Replacing the long-range repulsion in an 11-dot piece of the triangular lattice by a short-range lower bound

The dots, with one orbital each, lie on a triangular grid:

 1   2
   3   4       5
     6   7   8   9
      10      11

The 17 nearest-neighbour bonds are 1–2–3–4, 6–7–8–9, 1–3, 2–4, 3–6, 4–6, 4–7, 5–8, 5–9, 6–10, 7–10, 8–11 and 9–11. The Hamiltonian is H = −t Σ hᵢⱼ + U Σ nᵢ↑nᵢ↓ + Σ Vᵢⱼnᵢnⱼ, where hᵢⱼ = Σσ (c†ᵢσ cⱼσ + h.c.) hops along a bond. Here t = 1 and U = 12, so energies are in units of t. The last sum has each pair of dots once. At r spacings apart, Vᵢⱼ is 4/r rounded to 0.01.

E₀ is the lowest energy of this finite extended Hubbard model with three electrons. How much of the repulsion can a short-range model keep, while staying below it as an operator?

Bounds are rounded outwards (lower ones down, upper ones up), and the uniform repulsion W is rounded down. Errors come from the printed numbers.

Up to one-body terms the repulsion is ½Σᵢⱼ Vᵢⱼnᵢnⱼ, with Vᵢᵢ = U. Some of its rows are:
dot 1: 12.00, 4.00, 4.00, 2.31, 1.11, 2.00, 1.51, 1.15, 0.92, 1.33, 0.92
dot 2: 4.00, 12.00, 4.00, 4.00, 1.51, 2.31, 2.00, 1.51, 1.15, 1.51, 1.11
dot 3: 4.00, 4.00, 12.00, 4.00, 1.33, 4.00, 2.31, 1.51, 1.11, 2.00, 1.15
dot 4: 2.31, 4.00, 4.00, 12.00, 2.00, 4.00, 4.00, 2.31, 1.51, 2.31, 1.51
dot 5: 1.11, 1.51, 1.33, 2.00, 12.00, 1.51, 2.31, 4.00, 4.00, 1.51, 2.31
dot 6: 2.00, 2.31, 4.00, 4.00, 1.51, 12.00, 4.00, 2.00, 1.33, 4.00, 1.51

Put xᵢ = nᵢ − ρᵢ, with ρ = (0.34, 0.32, 0.3, 0.23, 0.18, 0.33, 0.23, 0.22, 0.4, 0.24, 0.21) rounded from the density of H's numerical ground state, so that Σxᵢ = 0; all eigenvalues below are on such neutral vectors. If V − W is positive semidefinite on them, dropping ½x·(V − W)x can only lower the energy. This is Onsager's argument, and it leaves the repulsion W and a one-body potential. The simpler model's ground state, tried in the full H, also gives an upper bound. A uniform on-site W can be as large as V's least eigenvalue, 6.468, whose charge pattern is (0.19, −0.19, −0.26, 0.44, −0.17, 0.10, −0.59, 0.46, −0.02, 0.19, −0.16). With W = 6.46, the dropped term's mean in H's numerical ground state is spread over V's eigenvectors as follows.

eigenvalue v | ⟨x²⟩ along it | ½(v − 6.46)⟨x²⟩
6.468 | 0.2430 | 0.001
6.812 | 0.2994 | 0.053
7.094 | 0.2564 | 0.081
7.372 | 0.3019 | 0.138
8.167 | 0.2708 | 0.231
8.851 | 0.2532 | 0.303
9.278 | 0.2185 | 0.308
10.061 | 0.2050 | 0.369
13.565 | 0.0958 | 0.340
18.330 | 0.0253 | 0.150

A small semidefinite program then chooses, for each of three ranges, a W that is positive semidefinite on neutral vectors and makes that mean nearly least, and V − W ⪰ 0 is checked exactly after rounding. The longest-ranged W is not shown. The table has each entry where some W isn't 0.

dot or pair | V | W on-site | W up to one bond
1 | 12.00 | 7.51 | 10.05
2 | 12.00 | 7.23 | 9.61
3 | 12.00 | 6.72 | 8.89
4 | 12.00 | 5.64 | 8.32
5 | 12.00 | 6.65 | 9.42
6 | 12.00 | 6.56 | 9.12
7 | 12.00 | 5.95 | 8.79
8 | 12.00 | 6.68 | 8.33
9 | 12.00 | 7.73 | 9.99
10 | 12.00 | 7.61 | 9.71
11 | 12.00 | 6.54 | 9.09
1–2 | 4.00 | 0 | 1.95
1–3 | 4.00 | 0 | 1.66
2–3 | 4.00 | 0 | 1.39
2–4 | 4.00 | 0 | 1.26
3–4 | 4.00 | 0 | 0.86
3–6 | 4.00 | 0 | 1.15
4–6 | 4.00 | 0 | 0.90
4–7 | 4.00 | 0 | 1.02
5–8 | 4.00 | 0 | 1.10
5–9 | 4.00 | 0 | 1.87
6–7 | 4.00 | 0 | 1.34
6–10 | 4.00 | 0 | 1.73
7–8 | 4.00 | 0 | 0.98
7–10 | 4.00 | 0 | 1.55
8–9 | 4.00 | 0 | 1.38
8–11 | 4.00 | 0 | 0.97
9–11 | 4.00 | 0 | 1.68

Each interacting model's energy is certified by Cholesky factorization in every spin sector, in about 0.03 s. The best determinant found gives −2.343, which is 0.280 above the last row's upper bound. Errors are measured from that bound, as shares of this correlation energy.

W | largest eigenvalue of V − W | dropped term's mean in H's state | Σ⟨nᵢ↑nᵢ↓⟩ in the simpler model | E₀ ≥ | E₀ ≤ | lower bound's error
none (Hartree) | 18.33 | 8.981 | 0.24 | −12.923 | 0.616 | 3679%
uniform on-site | 11.87 | 1.974 | 0.05 | −4.847 | −1.866 | 794%
on-site | 11.42 | 1.552 | 0.05 | −4.444 | −1.939 | 650%
up to one bond | 5.47 | 0.307 | 0.02 | −2.943 | −2.607 | 114%
up to two bonds | 1.15 | 0.168 | 0.02 | −2.795 | −2.619 | 61%
all of V | 0.00 | 0.000 | 0.02 | −2.624 | −2.623 | –

Cutting V off in the fluctuations x, while keeping the one-body potential, isn't safe. Taking U alone or U and the bonds' Vᵢⱼ as W leaves least eigenvalues of −5.53 and −6.12 in V − W, and gives energies of about 1.262 and −2.454, both above E₀.